Model of an ion on a combination sideband and a blue sideband: which of two sectors lies lower

A doublet (σz = ±1, σ₊ = σ₋† = |↑⟩⟨↓|) couples to untruncated oscillators a and b. In units of a's quantum,
H = a†a + b†b + 0.25σz + 0.6(abσ₊ + a†b†σ₋) + 0.4(a†σ₊ + aσ₋).
E₁ is the lowest energy among the states that H connects to |0,0,↓⟩ (no quanta in a, none in b), and E₂ the same for |1,0,↓⟩. Enclose E₂ − E₁.

Bounds, which may include a small safety margin, are rounded outwards (lower ones down, upper ones up), and pivots are rounded down. Gaps come from the printed numbers.

First sector. abσ₊ annihilates |0,0,↓⟩, and a†σ₊ and a†b†σ₋ alternately generate |0,0,↓⟩, |1,0,↑⟩, |2,1,↓⟩, |3,1,↑⟩, |4,2,↓⟩, …. In this chain d(n) = ⟨n|H|n⟩ and β(n) = ⟨n−1|H|n⟩², counting sites from 0.
|2j,j,↓⟩: d(2j) = 2j + j − 0.25 = 3j − 0.25, β(2j) = 0.36j(2j).
|2j+1,j,↑⟩: d(2j+1) = (2j+1) + j + 0.25 = 3j + 1.25, β(2j+1) = 0.16(2j+1).
Thus d = −0.25, 1.25, 2.75, 4.25, 5.75, 7.25, 8.75, 10.25, … and β = 0, 0.16, 0.72, 0.48, 2.88, 0.8, 6.48, 1.12, ….

Second sector. abσ₊ annihilates |1,0,↓⟩, and a†σ₊ and a†b†σ₋ alternately generate |1,0,↓⟩, |2,0,↑⟩, |3,1,↓⟩, |4,1,↑⟩, |5,2,↓⟩, ….
|2j+1,j,↓⟩: d(2j) = (2j+1) + j − 0.25 = 3j + 0.75, β(2j) = 0.36j(2j+1).
|2j+2,j,↑⟩: d(2j+1) = (2j+2) + j + 0.25 = 3j + 2.25, β(2j+1) = 0.16(2j+2).
Thus d = 0.75, 2.25, 3.75, 5.25, 6.75, 8.25, 9.75, 11.25, … and β = 0, 0.32, 1.08, 0.64, 3.6, 0.96, 7.56, 1.28, ….

In the first sector, ψ = (50, −15, 4, −1) has Σψ² = 2742 and Σdψ² = −625 + 281.25 + 44 + 4.25 = −295.5, and the links subtract 2(750√0.16 + 60√0.72 + 4√0.48) ≥ 707.3, so ⟨H⟩ ≤ (−295.5 − 707.3)/2742 ≤ −0.365. For any weight q > 0, a link can lower the energy by at most qψ(n)² + (β/q)ψ(n−1)², by a completed square. So H ≥ diag R, with R(n) = d(n) − q(n) − β(n+1)/q(n+1) and q(0) = 0. In the second sector, q(2j) = 2j+1 and q(2j+1) = 2j+2 give, for n ≥ 1,
R(2j) = 3j + 0.75 − (2j+1) − 0.16 = j − 0.41,
R(2j+1) = 3j + 2.25 − (2j+2) − 0.36(j+1) = 0.64j − 0.11.
Beyond site 3, R(n) ≥ R(5) = 1.17 ≥ x = 0.517, so there the pivots of H − x, eliminated inwards by p(n) = d(n) − x − β(n+1)/p(n+1), are at least q(n). From q(4) = 5, rounding down:
p(3): 4.733 − 3.6/5 → 4.013
p(2): 3.233 − 0.64/4.013 → 3.073
p(1): 1.733 − 1.08/3.073 → 1.381
p(0): 0.233 − 0.32/1.381 → 0.001
All are positive, so E₂ ≥ 0.517 > −0.365 ≥ E₁.

Conversely, for E₂, ψ = (50, −20, 7, −1) has Σψ² = 2950 and Σdψ² = 1875 + 900 + 183.75 + 5.25 = 2964, and the links subtract 2(1000√0.32 + 140√1.08 + 7√0.64) ≥ 1433.5, so ⟨H⟩ ≤ (2964 − 1433.5)/2950 ≤ 0.519. For E₁, q(2j) = 1.25(2j) and q(2j+1) = 1.25(2j+1) give
R(2j) = 3j − 0.25 − 1.25(2j) − 0.128 = 0.5j − 0.378,
R(2j+1) = 3j + 1.25 − 1.25(2j+1) − 0.288(j+1) = 0.212j − 0.288.
Beyond site 3, R(n) ≥ R(5) = 0.136 ≥ x = −0.368, and from q(4) = 5:
p(3): 4.618 − 2.88/5 → 4.042
p(2): 3.118 − 0.48/4.042 → 2.999
p(1): 1.618 − 0.72/2.999 → 1.377
p(0): 0.118 − 0.16/1.377 → 0.001
Hence 0.882 ≤ E₂ − E₁ ≤ 0.519 + 0.368 = 0.887.

With more digits, and the two gaps' sum relative to the splitting of about 0.885:
last site kept | E₁ | E₂ | both gaps/splitting | decided | time
1 | [−0.371, −0.349] | [0.516, 0.561] | 0.076 | yes | 6 ms
2 | [−0.36634, −0.36556] | [0.5181, 0.5207] | 0.0038 | yes | 6 ms
3 | [−0.366274, −0.366181] | [0.51816, 0.51856] | 5.6e-4 | yes | 6 ms
4 | [−0.3662562, −0.3662544] | [0.5182463, 0.5182555] | 1.2e-5 | yes | 7 ms
So 0.884500 ≤ E₂ − E₁ ≤ 0.884512 from the last row, against 1 without the coupling. The last row's upper states have ⟨a†a⟩ ≈ 0.0903, ⟨b†b⟩ ≈ 0.00639 and ⟨σz⟩ ≈ −0.845, against ⟨a†a⟩ ≈ 1.18, ⟨b†b⟩ ≈ 0.0168 and ⟨σz⟩ ≈ −0.716 (uncertified).

With the couplings scaled by λ:
λ | E₂ − E₁
0.25 | [0.993, 0.994]
0.5 | [0.972, 0.973]
0.75 | [0.936, 0.937]
1 | [0.884, 0.885]
1.25 | [0.815, 0.816]
1.5 | [0.731, 0.732]
2 | [0.531, 0.532]